Frustrating spins 1 on a 7-site fragment of the face-centred cubic lattice

All 7 sites have spin s = 1. H = Σ J Sᵢ·Sⱼ over 12 bonds:
J = 1 on 1–3, 1–4, 2–4, 2–6, 3–5, 3–7, 4–7, 5–6, 6–7
J = x on 3–4, 3–6, 4–6
As x rises from 0, bound the first point x* at which the ground state's total spin changes.

Bounds are rounded outwards (lower ones down, upper ones up), and the intercepts and slopes of the states' lines are rounded up. Percentages come from the printed bounds.

Write H = A + xB. For x ≤ 0, Lieb–Mattis applies to the sublattices {1,2,5,7} and {3,4,6}, of spins 4×1 = 4 and 3×1 = 3, so S = 1. Let E be the lowest energy with S = 1, and F that of the other 7 sectors. Certified diagonalization (<0.1 s) gives, at x = 0:
S | multiplets | energy ≥ | slope ⟨B⟩ ≤
0 | 36 | −9.923 | 2.661
1 | 91 | −11.735 | 2.750
2 | 105 | −10.195 | 2.787
3 | 84 | −7.888 | 2.845
4 | 49 | −4.823 | 2.908
The 3 sectors left out have energy ≥ −1.006.

Split B into solvable pieces, with S(…) summing spins:
  0.5 S(3,4,6)² ≥ 0
Subtract the squares' s(s+1) terms, 1.5×2 = 3. So B ≥ −3. By Weyl, F ≥ −10.195 − 3x while E's state at x = 0 gives E ≤ −11.734 + 2.75x, so x* ≥ 1.539/5.75 ≥ 0.267.

E and F are concave, so they lie above their chords and below their states' lines ⟨A⟩ + x⟨B⟩. The spin holds while one of E's lines is under F's chords, and has changed once one of F's lines is under E's chords. A coarse scan first finds the spin changed at x = 1.5, so start there.
x = 1.5: E ≥ −8.702 with line −8.397 − 0.202x, and F ≥ −8.749 (S = 2) with line −7.463 − 0.857x.
  −11.734 + 2.75x minus F's chord is −1.539 at 0 and 1.14 at 1.5, so x* ≥ 1.5×1.539/2.679 ≥ 0.86.
  −7.463 − 0.857x minus E's chord is 4.272 at 0 and −0.0465 at 1.5, so x* ≤ 1.5×4.272/4.3185 ≤ 1.49.
x = 1: E ≥ −9.255 with line −11.205 + 1.952x, and F ≥ −8.424 (S = 2) with line −7.936 − 0.487x.
  [0, 1] is safe: at worst, at 1, −9.253 < −8.424.
  −8.397 − 0.202x minus F's chord is −0.175 at 1 and 0.049 at 1.5, so x* ≥ 1 + 0.5×0.175/0.224 ≥ 1.390.
  −7.463 − 0.857x minus E's chord is 0.935 at 1 and −0.0465 at 1.5, so x* ≤ 1 + 0.5×0.935/0.9815 ≤ 1.477.
x = 1.45: E ≥ −8.7 with line −8.91 + 0.146x, and F ≥ −8.708 (S = 2) with line −7.536 − 0.807x.
  −8.91 + 0.146x minus F's chord is −0.34 at 1 and 0.0097 at 1.45, so x* ≥ 1 + 0.45×0.34/0.3497 ≥ 1.4375.
  −7.536 − 0.807x minus E's chord is 0.912 at 1 and −0.00615 at 1.45, so x* ≤ 1 + 0.45×0.912/0.91815 ≤ 1.4470.
x = 1.44: E ≥ −8.7017 with line −9.0075 + 0.2125x, and F ≥ −8.6994 (S = 2) with line −7.5506 − 0.7976x.
  [1, 1.44] is safe: at worst, at 1.44, −8.701 < −8.700.
  −9.0075 + 0.2125x minus F's chord is −0.0021 at 1.44 and 0.008625 at 1.45, so x* ≥ 1.44 + 0.01×0.0021/0.010725 ≥ 1.4419.
  −7.5506 − 0.7976x minus E's chord is 0.002556 at 1.44 and −0.00712 at 1.45, so x* ≤ 1.44 + 0.01×0.002556/0.009676 ≤ 1.4427.

So 1.4419 ≤ x* ≤ 1.4427. The width is 0.055% of the lower end, and Weyl's bound reached 19% of that end. To first order in x, S = 0 would cross at (−9.923 + 11.735)/(2.75 − 2.661) ≈ 20.4. Classical spins start to cant near 0.833. Further diagonalization finds a ground state with S = 2 at x = 1.45 and 1.5; S = 1 at x = 2, 3, 5 and 10.